Delsarte–Yudin bounds for 10 particles on the sphere S³ with the double-Gaussian potential exp(−r²) − 0.25 exp(−0.25r²)

N = 10 classical particles lie on the unit sphere in ℝ⁴, and r is the chord between two. The energy E sums exp(−r²) − 0.25 exp(−0.25r²) over all 45 pairs, and E₀ is its minimum. Particles may coincide.

Bounds are rounded outwards (lower ones down, upper ones up). Gaps and the slack on the trial come from the printed bounds.

Write exp(−r²) − 0.25 exp(−0.25r²) as f(t), with t = x·y = 1 − r²/2. The zonal polynomials of S³ are P₁ = t, P₂ = (4t² − 1)/3, P₃ = 2t³ − t, P₄ = (16t⁴ − 12t² + 1)/5, P₅ = (16t⁵ − 16t³ + 3t)/3, … By the addition theorem, each structure factor S_k = 1 + (1/5) Σ_pairs P_k(t) is a sum of squares. For h = Σ c_k P_k,
E = 50 c₀ − 5 h(1) + Σ_pairs (f − h) + 5 Σ_(k≥1) c_k S_k,
so E₀ ≥ 50 c₀ − 5 h(1) if h ≤ f and c₁, c₂, … ≥ 0. Numerically f = 0.0588 + 0.296 P₁ + 0.245 P₂ + 0.108 P₃ + 0.0331 P₄ + 0.00779 P₅ + 0.00149 P₆ + 0.000240 P₇ + (3.34×10⁻⁵) P₈ + … No coefficient with 1 ≤ k ≤ 20 is below −10⁻⁵.

Linear programs find h, and interval arithmetic proves h ≤ f. The dual optimum (uncertified) gives a particle w partners at each contact point t, and its first negative S_k shows the least degree worth trying next.
degree | t (w) with w ≥ 0.01 | f(t) | lower bound | next S_k ≤ −0.002 (k ≤ 20) | seconds
1 | −0.111 (9) | −0.035 | −1.58 | S₂ = −1.9 | 0.04
2 | −1 (1.5), 0.063 (7.5) | −0.074, −0.003 | −0.658 | S₃ = −0.94 | 0.04
3 | −0.736 (2.5), 0.136 (6.5) | −0.074, 0.015 | −0.4485 | S₆ = −0.011 | 0.03
6 | −0.735 (2.5), 0.136 (6.4) | −0.074, 0.015 | −0.4484 | – | 0.04

The best of 300 descents has, numerically, the same distances around every particle. Its pairs lie at t = −0.809 (×10), 0 (×25), 0.309 (×10), where f = −0.07435, −0.01630, 0.07412 (at the unrounded t). Its S_k start 0, 0, 0, 2.0, 1.7, 0, 1.3, 1.1. Its verified energy gives −0.4484 ≤ E₀ ≤ −0.4097. Random positions average 2.648, so the correlation energy (the amount that the upper bound saves) is 3.058. Relative to the correlation energy, the gap is 38% at degree 1, 8.1% at 2, 1.3% at 3 and 1.3% at 6.

A short certificate is exactly
h = 0.04438 + 0.2536 P₁ + 0.184 P₂ + 0.052 P₃,
with h ≤ f proved on 10 subintervals. It has h(1) = 0.53398 against f(1) = 0.75, so E₀ ≥ −0.4509. Its slack on the trial is 0.0412. From unrounded values, the S_k supply under 0.1% of that. The table shares out the rest, assigning the trial's pairs to the nearest local minimum of f − h.
t | P₁, P₂, P₃ | f | h | pairs | share of slack
−0.738 | −0.738, 0.393, −0.066 | −0.07391 | −0.07392 | 10 | 4.8%
0.136 | 0.136, −0.309, −0.131 | 0.01534 | 0.01526 | 35 | 95.2%

The same h gives E₀ ≥ 0.02219N² − 0.26699N for every N.
N | lower | upper
8 | −0.7158 | −0.6857
9 | −0.6056 | −0.5396
10 | −0.4509 | −0.4097
11 | −0.2519 | −0.1889
12 | −0.0086 | 0.0407